LiHe⁴⁺ at a bond length of 0.4: bounding the mean inverse distance from the nucleus of charge 3 from both sides by a moment bootstrap

An electron moves around two fixed nuclei on the z axis: A, of charge 3, at z = −0.2, and B, of charge 2, at z = 0.2. Its distances are a from A and b from B. E is the ground-state energy. In atomic units, without the constant Coulomb energy between A and B,
  H = −∇²/2 + V, with V = −3/a − 2/b.
Take it as known from a trial state that E ≤ −9.21906. The trial state's other means are not bounds, however. The task is to bound the mean inverse distance from the nucleus of charge 3 in the exact state, without a basis set.

Use the prolate spheroidal coordinates λ = 5(a + b)/2 and μ = 5(a − b)/2, and let p = λ² − μ², so that λ ≥ 1, −1 ≤ μ ≤ 1 and V = 5μ/p − 25λ/p. The lowest state is unique and has no nodes, so it is a function of λ and μ. With Δ = ∇²,
  |∇λ|² = 25(λ² − 1)/p, |∇μ|² = 25(1 − μ²)/p, ∇λ·∇μ = 0, Δλ = 50λ/p, Δμ = −50μ/p.
The quantity to bound is the mean of O = 5λ/p − 5μ/p. In the trial state, which comes from a large variational calculation, this mean is about 3.35 (computed).

Let ψ be the lowest state, ⟨X⟩ the mean of X with weight |ψ|², and g = ∇ ln ψ. For any function f, ⟨f(H − E)⟩ = 0, which after integrating by parts reads
  ⟨f|g|²/2 + f(V − E) − Δf/4⟩ = 0.
For any vector field Y, integrating by parts gives
  ⟨Y·g + div Y/2⟩ = 0,
where div(h∇v) = ∇h·∇v + hΔv. Here Y and ∇f must stay bounded near the charges, have no jumps, and grow at most like a power, so that no boundary term is left. The bootstrap keeps a few of these identities, forgets that they come from a wave function, and allows any probability distribution of the configuration and of g that satisfies them. The bound is the most extreme mean of any allowed distribution. An identity that this distribution already satisfies can't improve it alone. One that it violates may not either, if other distributions tie with it. To prove a bound, add the identities with multipliers, so that f and Y become sums. Completing the square in g gives
  ⟨f(V − E) − Δf/4 + div Y/2 − |Y|²/(2f)⟩ ≤ 0, provided that f ≥ 0.
As f ≥ 0, this stays true with E raised to −9.21906. Call the function in these brackets U. Then if O + U ≥ C everywhere, ⟨O⟩ ≥ C, and if O − U ≤ C everywhere, ⟨O⟩ ≤ C. “Proved” means that this was verified rigorously for all configurations by Bernstein subdivision. Proved bounds are rounded outwards. Limits are for ε → 0⁺, and a vanishing probability can still add to a mean that is large there. The distributions are rounded, so they meet even the kept identities only to within about 3% of their terms.

Each round scans a list of 27 simple identities (26 for the upper bound) for single additions, taking each f with its matching Y. It also looks for groups, by adding all the identities up to some degree and, if they gain, dropping the least useful in turn. It sets aside additions that gain too little, are numerically doubtful, or would bring more than 6 new identities or 14 in all. Of the rest it keeps the one with the largest estimate of ln(old gap/new gap)/(n + 1), even if another has a better bound. Here n is the number of identities added, and the gap is to the trial state's mean of O. Any other additions shown are picked afterwards, and only if their bounds are worse and don't nearly tie. The tests on the distributions also come afterwards, and play no part in the choice.

First the lower bound. Start with (1) and (2):
  (1) f = 1: ⟨|g|²⟩/2 + 5⟨μ/p⟩ − 25⟨λ/p⟩ − E = 0.
  (2) Y = ∇λ: ⟨∇λ·g⟩ + 25⟨λ/p⟩ = 0.
With f = 1 and Y = 0.8∇λ, ⟨O⟩ ≥ 1.2 is proved.
The allowed distribution with the smallest ⟨O⟩ is about this one (computed), which no wave function has:
  probability 0.975 at λ = 3, μ = 1 (on the axis, 0.40 from B), with g = −0.8∇λ
  probability 0.025 at λ = 1/ε + 1, μ = 0 (far away, in the midplane), with g = −0.8∇λ
  probability 0.87ε at λ = 1 + ε, μ = 1 (at B), with g = −0.8∇λ

Round 1. Some of the candidate identities, tested on this distribution with E = −9.21906:
  (3) f = μ: ⟨μ|g|²⟩/2 + 25⟨μ/p⟩/2 − 25⟨λμ/p⟩ + 5⟨μ²/p⟩ − E⟨μ⟩ = 0.
    Here the left side is 7.8 + 7.0 − 20.0 + 2.8 + 9.0 ≈ 6.6.
  (4) Y = μ∇λ: ⟨μ∇λ·g⟩ + 25⟨λμ/p⟩ = 0.
    Here the left side is −19.5 + 20.0 ≈ 0.5.
  (5) Y = μ∇μ: ⟨μ∇μ·g⟩ + 25⟨1/p⟩/2 − 75⟨μ²/p⟩/2 = 0.
    Here the left side is 0 + 7.0 − 20.9 ≈ −13.9.
  (6) Y = ∇μ: ⟨∇μ·g⟩ − 25⟨μ/p⟩ = 0.
    Here the left side is 0 − 13.9 ≈ −13.9.
Adding identities to those kept so far would give (computed):
  (3) and (4): ⟨O⟩ ≥ 2.47
  (5): ⟨O⟩ ≥ 2.83
  (6): ⟨O⟩ ≥ 2.44
Keep (5). With f = 1 and Y = 0.67∇λ − 0.17μ∇μ, ⟨O⟩ ≥ 2.82 is proved.
The allowed distribution with the smallest ⟨O⟩ is about this one (computed), which no wave function has:
  probability 0.54 at λ = 2, μ = −0.61 (0.28 from A), with g = −0.67∇λ − 0.1∇μ
  probability 0.46 at λ = 2, μ = 0.59 (0.28 from B), with g = −0.67∇λ + 0.1∇μ

Round 2. Some of the candidate identities, tested on this distribution with E = −9.21906:
  (4) as above.
    Here the left side is 0.828 − 0.824 ≈ 0.004.
  (7) f = λ: ⟨λ|g|²⟩/2 − 25⟨λ/p⟩/2 − 25⟨λ²/p⟩ + 5⟨λμ/p⟩ − E⟨λ⟩ = 0.
    Here the left side is 9.3 − 6.9 − 27.5 − 0.2 + 18.4 ≈ −6.9.
  (6) as above.
    Here the left side is −0.028 + 0.412 ≈ 0.384.
  (8) Y = λ∇λ: ⟨λ∇λ·g⟩ + 75⟨λ²/p⟩/2 − 25⟨1/p⟩/2 = 0.
    Here the left side is −27.6 + 41.2 − 3.4 ≈ 10.2.
Adding identities to those kept so far would give (computed):
  (4): no gain (meaning under about 1% of what is left to gain)
  (6): ⟨O⟩ ≥ 2.84
  (4), (7) and (8): ⟨O⟩ ≥ 3.02
Keep (4), (7) and (8). Leaving one of them out would give, for example (computed):
  (4) and (7) alone: no gain
  (7) and (8) alone: ⟨O⟩ ≥ 2.97
With f = 0.75 + 0.14λ and Y = (0.52 + 0.12λ + 0.014μ)∇λ − 0.17μ∇μ, ⟨O⟩ ≥ 3.01 is proved.
The allowed distribution with the smallest ⟨O⟩ is about this one (computed), which no wave function has:
  probability 0.41 at λ = 1.36, μ = 0.08 (0.26 from B), with g = −0.728∇λ + 0.014∇μ
  probability 0.35 at λ = 2.36, μ = −1 (on the axis, 0.27 from A), with g = −0.73∇λ − 0.16∇μ
  probability 0.24 at λ = 2.9, μ = 1 (on the axis, 0.38 from B), with g = −0.763∇λ + 0.15∇μ
  probability 0.21ε at λ = 1/ε + 1, μ = 1 (far away, on the axis, on the side of B), with g = −0.857∇λ

Round 3. Some of the candidate identities, tested on this distribution with E = −9.21906:
  (6) as above.
    Here the left side is 0.077 + 0.660 ≈ 0.737.
  (9) Y = λ²μ∇μ: ⟨λ²μ∇μ·g⟩ + 25⟨λ²/p⟩/2 − 75⟨λ²μ²/p⟩/2 = 0.
    Here the left side is 0.01 + 13.9 − 26.3 ≈ −12.4.
  (10) Y = λ∇μ: ⟨λ∇μ·g⟩ − 25⟨λμ/p⟩ = 0.
    Here the left side is 0.11 + 1.57 ≈ 1.68.
Adding identities to those kept so far would give (computed):
  (6): ⟨O⟩ ≥ 3.04
  (9): ⟨O⟩ ≥ 3.12
  (10): ⟨O⟩ ≥ 3.04
Keep (9). With f = 0.615 + 0.21λ and Y = (0.442 + 0.18λ + 0.02μ)∇λ + (−0.12μ − 0.014λ²μ)∇μ, ⟨O⟩ ≥ 3.11 is proved.

Round 4. Some of the candidate identities:
  (11) Y = μ²∇μ: ⟨μ²∇μ·g⟩ + 25⟨μ/p⟩ − 50⟨μ³/p⟩ = 0.
  (12) Y = λμ∇μ: ⟨λμ∇μ·g⟩ + 25⟨λ/p⟩/2 − 75⟨λμ²/p⟩/2 = 0.
  (13) f = λμ²: ⟨λμ²|g|²⟩/2 − 25⟨λ/p⟩/2 + 25⟨λμ²/p⟩ − 25⟨λ²μ²/p⟩ + 5⟨λμ³/p⟩ − E⟨λμ²⟩ = 0.
  (14) Y = λμ²∇λ: ⟨λμ²∇λ·g⟩ + 75⟨λ²μ²/p⟩/2 − 25⟨μ²/p⟩/2 = 0.
  (15) Y = μ²∇λ: ⟨μ²∇λ·g⟩ + 25⟨λμ²/p⟩ = 0.
Adding identities to those kept so far would give (computed):
  (3), (6), (11) and (12): ⟨O⟩ ≥ 3.331
  (6): ⟨O⟩ ≥ 3.140
  (13) and (14): ⟨O⟩ ≥ 3.128
  (11): no gain
  (15): no gain
Keep (3), (6), (11) and (12). Leaving one of them out would give, for example (computed):
  (3), (6) and (11) alone: ⟨O⟩ ≥ 3.296
  (3), (6) and (12) alone: ⟨O⟩ ≥ 3.151
With f = 0.5121 + 0.2947λ + 0.435μ and Y = (0.381 + 0.253λ + 0.3732μ)∇λ + (0.21 + 0.05μ − 0.086λμ − 0.093μ² + 0.0027λ²μ)∇μ, ⟨O⟩ ≥ 3.33 is proved.

Now the upper bound. Start with (1) and (2).
With f = 0.5 and Y = ∇λ, ⟨O⟩ ≤ 20.4 is proved.
The allowed distribution with the largest ⟨O⟩ is about this one (computed), which no wave function has:
  probability 1 at λ = 1/ε + 1, μ = 0 (far away, in the midplane), with g = −2∇λ
  probability 4.1ε at λ = 1, μ = ε − 1 (at A), with g = −2∇λ

Round 1. Some of the candidate identities, tested on this distribution with E = −9.21906:
  (5) as above.
    Here the left side is 0 + 25.6 − 76.9 ≈ −51.3.
  (6) as above.
    Here the left side is 0 + 51.3 ≈ 51.3.
  (4) as above.
    Here the left side is 0 − 51.3 ≈ −51.3.
Adding identities to those kept so far would give (computed):
  (5): ⟨O⟩ ≤ 6.1
  (5) and (6): ⟨O⟩ ≤ 4.3
  (6): ⟨O⟩ ≤ 7.6
  (4): no gain
Keep (5) and (6). With f = 1.04 and Y = ∇λ + (0.44 − 0.3μ)∇μ, ⟨O⟩ ≤ 4.3 is proved.
The allowed distribution with the largest ⟨O⟩ is about this one (computed), which no wave function has:
  probability 0.87 at λ = 1.66, μ = −0.58 (0.22 from A), with g = −0.962∇λ − 0.59∇μ
  probability 0.13 at λ = 1.66, μ = 1 (on the axis, 0.13 from B), with g = −0.962∇λ − 0.13∇μ

Round 2. Some of the candidate identities, tested on this distribution with E = −9.21906:
  (7) as above.
    Here the left side is 16.3 − 9.0 − 29.9 − 1.1 + 15.3 ≈ −8.4.
  (8) as above.
    Here the left side is −30.4 + 44.8 − 5.4 ≈ 9.0.
  (11) as above.
    Here the left side is −1.18 − 3.36 − 0.19 ≈ −4.73.
  (4) as above.
    Here the left side is 5.68 − 5.58 ≈ 0.10.
Adding identities to those kept so far would give (computed):
  (7) and (8): no gain
  (11): ⟨O⟩ ≤ 3.97
  (4): no gain
Keep (11). With f = 1.47 and Y = 1.33∇λ + (0.566 − 0.4μ − 0.08μ²)∇μ, ⟨O⟩ ≤ 3.99 is proved.
The allowed distribution with the largest ⟨O⟩ is about this one (computed), which no wave function has:
  probability 0.57 at λ = 1.68, μ = −0.55 (0.23 from A), with g = −0.905∇λ − 0.518∇μ
  probability 0.33 at λ = 1.69, μ = 0.55 (0.23 from B), with g = −0.905∇λ − 0.22∇μ
  probability 0.1 at λ = 1.7, μ = −1 (on the axis, 0.14 from A), with g = −0.905∇λ − 0.603∇μ

Round 3. Some of the candidate identities, tested on this distribution with E = −9.21906:
  (16) f = λ²: ⟨λ²|g|²⟩/2 + 25⟨1/p⟩/2 − 75⟨λ²/p⟩/2 − 25⟨λ³/p⟩ + 5⟨λ²μ/p⟩ − E⟨λ²⟩ = 0.
    Here the left side is 23.5 + 5.1 − 43.5 − 48.9 − 1.5 + 26.2 ≈ −39.1.
  (7) as above.
    Here the left side is 14.0 − 8.6 − 29.0 − 0.9 + 15.5 ≈ −9.0.
  (3) as above.
    Here the left side is −2.26 − 1.33 + 4.47 + 0.80 − 2.14 ≈ −0.46.
  (4) as above.
    Here the left side is 4.41 − 4.47 ≈ −0.06.
  (10) as above.
    Here the left side is −4.27 + 4.47 ≈ 0.20.
  (8) as above.
    Here the left side is −28.7 + 43.5 − 5.1 ≈ 9.7.
Adding identities to those kept so far would give (computed):
  (7) and (16): ⟨O⟩ ≤ 3.61
  (3) and (4): ⟨O⟩ ≤ 3.86
  (4): no gain
  (10): no gain
  (7) and (8): no gain
Keep (7) and (16). Leaving one of them out would give, for example (computed):
  (16) alone: no gain
  (7) alone: no gain
With f = 3.095 − 0.17λ + 0.02λ² and Y = 2.383∇λ + (0.88 − 0.73μ − 0.12μ²)∇μ, ⟨O⟩ ≤ 3.62 is proved.
The allowed distribution with the largest ⟨O⟩ is about this one (computed), which no wave function has:
  probability 0.37 at λ = 3.38, μ = 0.32 (0.61 from B), with g = −0.867∇λ − 0.23∇μ
  probability 0.33 at λ = 1.37, μ = −0.69 (0.14 from A), with g = −0.822∇λ − 0.457∇μ
  probability 0.3 at λ = 1.6, μ = 0.53 (0.21 from B), with g = −0.829∇λ − 0.16∇μ

Round 4. Some of the candidate identities, tested on this distribution with E = −9.21906:
  (12) as above.
    Here the left side is 0.83 + 8.05 − 8.40 ≈ 0.48.
  (3) as above.
    Here the left side is 0.56 − 1.03 + 1.89 + 0.76 + 0.46 ≈ 2.64.
  (4) as above.
    Here the left side is −1.69 − 1.89 ≈ −3.58.
  (8) as above.
    Here the left side is −37.6 + 43.2 − 5.0 ≈ 0.6.
Adding identities to those kept so far would give (computed):
  (12): ⟨O⟩ ≤ 3.609
  (4): ⟨O⟩ ≤ 3.603
  (3), (4) and (8): ⟨O⟩ ≤ 3.531
  (8): no gain
Keep (3), (4) and (8). Leaving one of them out would give, for example (computed):
  (3) and (4) alone: ⟨O⟩ ≤ 3.556
  (3) and (8) alone: ⟨O⟩ ≤ 3.605
With f = 1.673 − 0.21λ − 0.36μ + 0.011λ² and Y = (1.305 − 0.1λ − 0.3μ)∇λ + (0.36 − 0.46μ + 0.005μ²)∇μ, ⟨O⟩ ≤ 3.538 is proved.

Together, 3.33 ≤ ⟨O⟩ ≤ 3.538.